Barta's bound for the XY model on a 10-site fragment of the face-centred cubic lattice

For 10 spins 1/2, H = Σ (−SᵢˣSⱼˣ − SᵢʸSⱼʸ) over 19 bonds: 1–3, 1–4, 2–3, 2–4, 2–5, 2–6, 3–4, 3–6, 4–6, 5–6, 5–7, 5–8, 5–9, 6–9, 7–8, 7–9, 7–10, 8–9, 8–10. Bound the lowest energy E with total Sᶻ = 0, and the step from E to the lowest energy with Sᶻ = 1.

Bounds are rounded outwards (lower ones down, upper ones up) unless marked “about”, and the stars' minima are rounded down. Errors and the step's range come from the printed bounds.

Every exchange element is −1/2, though the graph has odd loops, so E ≥ min Hψ/ψ for any ψ > 0 on the 252 configurations with 5 spins down. If a counts antiparallel bonds, ψ = 1 has Hψ/ψ = −0.5a. As a is at most 15 and averages 19×2×5×5/(10×9) = 95/9, −7.5 ≤ E ≤ −5.277.

Take ψ = tᵃ with t = 1.13. Exchanging an antiparallel bond's spins adds −½t^(the change in a) to the diagonal energy. The worst configuration at each a:
a | configurations | down spins of the worst | Hψ/ψ
15 | 2 | {1,2,6,7,8} | −½(8t⁻² + 6t⁻³ + t⁻⁴) ≥ −5.519
13 | 20 | {3,4,5,7,8} | −½(5 + 4t⁻¹ + 4t⁻²) ≥ −5.837
12 | 48 | {2,3,4,7,8} | −½(4t + 4 + 2t⁻¹ + 2t⁻²) ≥ −5.929
11 | 90 | {1,2,5,7,8} | −½(t⁴ + 2t + 8) ≥ −5.946
10 | 40 | {1,5,6,7,9} | −½(t³ + 2t² + 4t + 3) ≥ −5.759
9 | 16 | {2,3,4,6,7} | −½(2t³ + 3t² + 1 + 2t⁻² + t⁻³) ≥ −4.988
8 | 20 | {2,3,5,6,9} | −½(3t³ + 4t² + 1) ≥ −5.219
7 | 10 | {1,5,7,8,9} | −½(2t⁵ + t⁴ + 4t²) ≥ −5.212
6 | 4 | {2…6} | −½(t⁵ + 2t³ + 2t² + t) ≥ −4.207
3 | 2 | {1,2,3,4,6} | −½(2t⁵ + t⁴) ≥ −2.658
So E ≥ −5.946. Raising t worsens the row a = 11, and lowering it a = 12. Numerically, those values of a hold 37% and 27% of the true state's weight.

For comparison, a star of d bonds with Sᶻ = m has its lowest level at −Δ/4 − ½√((d+1)²/4 + (Δ² − 1)m²) if |m| ≤ (d − 1)/2, where Δ = 0 is the zz coupling. Its polarized states, at Δd/4, lie higher. H is half the sum of the stars of 2, 4 and 5 bonds around every site, with the minima −½√(1.5² − 1×0.5²), −½√(2.5² − 1×0.5²) and −6/4, so E ≥ ½(−2×0.708 − 6×1.225 − 2×1.5) = −5.883.

The eigenvector certifies −5.57349 ≤ E ≤ −5.57348. Barta's and Rayleigh's bounds, each optimized, with parameters counted after symmetry and errors relative to that upper end:
  tᵃ (1 parameter): −5.929 (6.4%) and −5.514 (1.1%)
  a factor per bond (7 parameters): −5.741 (3.0%) and −5.544 (0.53%)
  + pairs at distance 2 (12 parameters): −5.614 (0.73%) and −5.57315 (0.0059%)
  + all pairs (13 parameters): −5.595 (0.39%) and −5.57325 (0.0041%)
Rayleigh's best t is about 1.182, and at its unrounded value Barta's bound is about −6.2.

With 4 spins down, such functions give [−5.412, −5.372]. So by them alone the step lies between −5.412 + 5.57325 = 0.16125 and −5.372 + 5.595 = 0.223. That sector's eigenvector certifies [−5.37226, −5.37225], and the two eigenvectors narrow the difference to [0.20122, 0.20124].